Casimir bounds for Ni₁₃ as an elongated hexagonal pyramid

All 13 sites are Ni²⁺ (s = 1). H = Σ J Sᵢ·Sⱼ over 24 bonds (model values, cm⁻¹):
J = 8 on the path 1–2–…–6, the path 7–8–…–12, 1–6, 1–7, 1–13, 2–8, 2–13, 3–9, 3–13, 4–10, 4–13, 5–11, 5–13, 6–12, 6–13, 7–12
Bound E₀, the lowest of its 1,594,323 energies, by splitting H into solvable pieces.

Bounds are rounded outwards (lower ones down, upper ones up). Gaps, the slack and its shares come from the printed numbers.

If H is a sum of pieces, E₀ is at least the sum of their lowest eigenvalues. S(A) sums the spins on the sites A, so S(A)² = Σ s(s+1) + 2Σ Sᵢ·Sⱼ. Two such spins of sizes a and b, coupled to c (written a ⊗ b → c), have S(A)·S(B) = [c(c+1) − a(a+1) − b(b+1)]/2. Images are under the 12 symmetries generated by (2 6)(3 5)(8 12)(9 11) and (1 2 3 4 5 6)(7 8 9 10 11 12).

Minimizing each bond, E₀ ≥ −24×8×1×(1 + 1) = −384. That would need S₁₃·S(1…6) = −6×2 = −12, below its minimum −7.

A star is a site with some of its neighbours. A linear program shares the couplings among stars:
  4 S₁₃·S(1…6) ≥ −4×1×(6 + 1) = −28
  4 S₁·S(2,6,7,13) ≥ −4×1×(4 + 1) = −20 [6 images]
  4 S₇·S(1,8,12) ≥ −4×1×(3 + 1) = −16 [6 images]
Pairs in several pieces get their full J: 2×4 = 8 on 1–2, 1–7, 1–13, 7–8 (and pairs equivalent by symmetry). So E₀ ≥ −28 − 6×20 − 6×16 = −244. No weights do better: ⟨Sᵢ·Sⱼ⟩ = −17/12 on 1–2, 1–6, 2–3, 3–4, 4–5, 5–6; −1 on 1–7, 2–8, 3–9, 4–10, 5–11, 6–12; −7/6 on 1–13, 2–13, 3–13, 4–13, 5–13, 6–13; −1.5 on 7–8, 7–12, 8–9, 9–10, 10–11, 11–12 obeys all such inequalities at this energy. But it makes S(1,2,13)² = 6 + 2×(−17/12 − 2×7/6) = −1.5, below its minimum 0.

Adding triangles:
  3 S₁·S(2,6,7,13) ≥ −3×1×(4 + 1) = −15 [6 images]
  4 S₇·S(1,8,12) ≥ −4×1×(3 + 1) = −16 [6 images]
  S₁·S(7,13) ≥ −1×(2 + 1) = −3; likewise S₂·S(8,13), S₃·S(9,13), S₄·S(10,13), S₅·S(11,13) and S₆·S(12,13)
  S(1,2,13)² ≥ 0; likewise S(1,6,13)², S(2,3,13)², S(3,4,13)², S(4,5,13)² and S(5,6,13)²
Pairs in several pieces get their full J: 2×3 + 2 = 8 on 1–2; 4 + 3 + 1 = 8 on 1–7; 3 + 2×2 + 1 = 8 on 1–13; 2×4 = 8 on 7–8 (and pairs equivalent by symmetry). Subtract the squares' s(s+1) terms, 18×2 = 36. So E₀ ≥ −6×15 − 6×16 − 6×3 − 36 = −240. Bicliques such as S(1,3)·S(2,13) gain nothing.

S(A)², S(B)² and S(A)·S(B) commute, so mixed pieces are solvable too, bonded or not:
  (380/159) S₁₃·S(1…6) + (16/53) S(1…6)² is least at 1 ⊗ 3 → 2: (380/159)×(−4) + (16/53)×12 = −944/159
  −(4/53) S(1,13)·S(4,8,9,10) + (2/159) S(1,13)² + (2/53) S(4,8,9,10)² is least at 2 ⊗ 2 → 4: −(4/53)×4 + (2/159)×6 + (2/53)×6 = 0 [12 images]
  −(12/53) S₇·S(2,6,8,9,13) + (2/53) S(2,6,8,9,13)² is least at 1 ⊗ 3 → 4: −(12/53)×3 + (2/53)×12 = −12/53 [12 images]
  (192/53) S₁·S(2,6,7,13) + (24/53) S(2,6,7,13)² is least at 1 ⊗ 4 → 3: (192/53)×(−5) + (24/53)×20 = −480/53 [6 images]
  −(8/53) S₁·S(3,4,5,13) + (2/53) S(3,4,5,13)² is least at 1 ⊗ 2 → 3: −(8/53)×2 + (2/53)×6 = −4/53 [6 images]
  −(4/53) S(1,13)·S(3,8,9) + (2/159) S(1,13)² + (2/53) S(3,8,9)² is least at 2 ⊗ 2 → 4: −(4/53)×4 + (2/159)×6 + (2/53)×6 = 0 [12 images]
  (208/53) S₇·S(1,8,12) + (8/53) S(1,8,12)² is least at 1 ⊗ 3 → 2: (208/53)×(−4) + (8/53)×12 = −736/53 [6 images]
  −(68/53) S₁·S₃ ≥ −(68/53)×1×1 = −68/53; likewise S₁·S₅, S₂·S₄, S₂·S₆, S₃·S₅ and S₄·S₆
  −(44/53) S₁·S₈ ≥ −(44/53)×1×1 = −44/53 [12 images]
Pairs in several pieces get their full J: 2×192/53 + 32/53 + 2×4/53 = 8 on 1–2; 48/53 + 32/53 + 3×4/53 − 2×4/53 − 2×8/53 − 68/53 = 0 on 1–3; 32/53 − 4×4/53 − 2×8/53 = 0 on 1–4; 208/53 + 192/53 + 6×4/53 = 8 on 1–7; 48/53 + 16/53 + 3×4/53 − 2×4/53 − 2×12/53 − 44/53 = 0 on 1–8; 2×4/53 − 2×4/53 = 0 on 1–9, 1–10; 192/53 + 380/159 + 2×48/53 + 7×4/53 + 4×4/159 − 4×4/53 − 8/53 = 8 on 1–13; 2×208/53 + 8×4/53 − 2×12/53 = 8 on 7–8; 16/53 + 2×4/53 − 2×12/53 = 0 on 7–9; 48/53 + 4×4/53 − 10×4/53 − 2×12/53 = 0 on 7–13 (and pairs equivalent by symmetry). Subtract the squares' s(s+1) terms, (1184/53)×2 = 2368/53. So E₀ ≥ −944/159 − 12×12/53 − 6×480/53 − 6×4/53 − 6×736/53 − 6×68/53 − 12×44/53 − 2368/53 = −33248/159.

Any state's mean energy bounds E₀ from above. A collinear state with 2, 4, 6, 7, 9, 11 down frustrates 1–13, 3–13, 5–13 and gives −21×8 + 3×8 = −144. In a coupled state Sᵢ acts as gᵢS(A) (projection theorem), with g = 1 at first. Joining A to B adds the energy K times the product S(A)·S(B), where K = Σ J gᵢgⱼ over the bonds between them:
  Align S(1,3,5) to 3: g = 1/3.
  Align S(2,7,9) to 3: g = 1/3.
  Align S(4,11) to 2: g = 1/2.
  S(1,3,5) with S₁₃, 3 ⊗ 1 → 3: product (12 − 12 − 2)/2 = −1, K = 3×8×(1/3) = 8, energy −8; g scales by (12 − 1)/12 = 11/12 and 1/12.
  S(1,3,5,13) with S₁₂, 3 ⊗ 1 → 4: product (20 − 12 − 2)/2 = 3, K = 0, energy 0; g scales by (12 + 3)/20 = 3/4 and 1/4.
  S(1,3,5,12,13) with S₆, 4 ⊗ 1 → 3: product (12 − 20 − 2)/2 = −5, K = 2×8×(11/48) + 8×(1/4) + 8×(1/16) = 37/6, energy −185/6; g scales by (20 − 5)/12 = 5/4 and −1/4.
  S(1,3,5,6,12,13) with S₁₀, 3 ⊗ 1 → 4: product (20 − 12 − 2)/2 = 3, K = 0, energy 0; g scales by (12 + 3)/20 = 3/4 and 1/4.
  S(2,7,9) with S₈, 3 ⊗ 1 → 2: product (6 − 12 − 2)/2 = −4, K = 3×8×(1/3) = 8, energy −32; g scales by (12 − 4)/6 = 4/3 and −1/3.
  S(1,3,5,6,10,12,13) with S(2,7,8,9), 4 ⊗ 2 → 2: product (6 − 20 − 6)/2 = −10, K = 4×8×(55/256)×(4/9) + 8×(1/4)×(4/9) + 8×(15/64)×(4/9) + 8×(15/256)×(4/9) = 359/72, energy −1795/36; g scales by (20 − 10)/6 = 5/3 and −2/3.
  S(1,2,3,5…10,12,13) with S(4,11), 2 ⊗ 2 → 0: product (0 − 6 − 6)/2 = −6, K = 3×8×(275/768)×(1/2) + 2×8×(5/12)×(1/2) + 8×(25/64)×(1/2) + 8×(25/256)×(1/2) = 115/12, energy −57.5.
So E₀ ≤ −8 − 185/6 − 32 − 1795/36 − 57.5 = −6415/36, with S = 0.

method | certified E₀ | relative gap to −192.35
24 bonds | ≥ −384.00 | 99.6%
+ 147 stars | ≥ −244.00 | 27%
+ 6 triangles | ≥ −240.00 | 25%
+ 12 bicliques | ≥ −240.00 | 25%
73 pieces as above | ≥ −209.11 | 8.7%
best mixed pieces found on pairs, ≤ 6 connected sites, stars or bicliques (0.1 s) | ≥ −208.94 | 8.6%
SDP, ⟨O†O⟩ ≥ 0 for O linear in the spins (12 moments, <0.1 s) | ≥ −297.98 | 55%
SDP, O quadratic (322 moments, 0.4 s) | ≥ −194.76 | 1.3%
collinear | ≤ −144.00 | 25%
coupled | ≤ −178.19 | 7.4%
matrix-product state (80 multiplets kept, S = 0, 2 s) | ≤ −192.35 | 0

Uncertified ⟨Sᵢ·Sⱼ⟩, averaged over images, in the matrix-product state (coupled state in brackets): −1.096 (−1.058) on 1–2, −1.270 (−1.136) on 1–7, −0.387 (−0.311) on 1–13, −1.254 (−1.207) on 7–8. The last split's slack, −192.35 + 209.11 = 16.76, divides among its pieces by how far their means in that state (from unrounded correlations) exceed their minima:
piece | mean | minimum | share with images
(208/53) S₇·S(1,8,12) + (8/53) S(1,8,12)² | −13.13 | −736/53 | 27%
(192/53) S₁·S(2,6,7,13) + (24/53) S(2,6,7,13)² | −8.60 | −480/53 | 16%
−(12/53) S₇·S(2,6,8,9,13) + (2/53) S(2,6,8,9,13)² | −0.06 | −12/53 | 12%
(380/159) S₁₃·S(1…6) + (16/53) S(1…6)² | −4.1 | −944/159 | 11%
−(4/53) S(1,13)·S(4,8,9,10) + (2/159) S(1,13)² + (2/53) S(4,8,9,10)² | 0.136 | 0 | 10%
−(4/53) S(1,13)·S(3,8,9) + (2/159) S(1,13)² + (2/53) S(3,8,9)² | 0.096 | 0 | 7%
−(44/53) S₁·S₈ | −0.735 | −44/53 | 7%
−(68/53) S₁·S₃ | −1.10 | −68/53 | 7%
−(8/53) S₁·S(3,4,5,13) + (2/53) S(3,4,5,13)² | 0.021 | −4/53 | 3%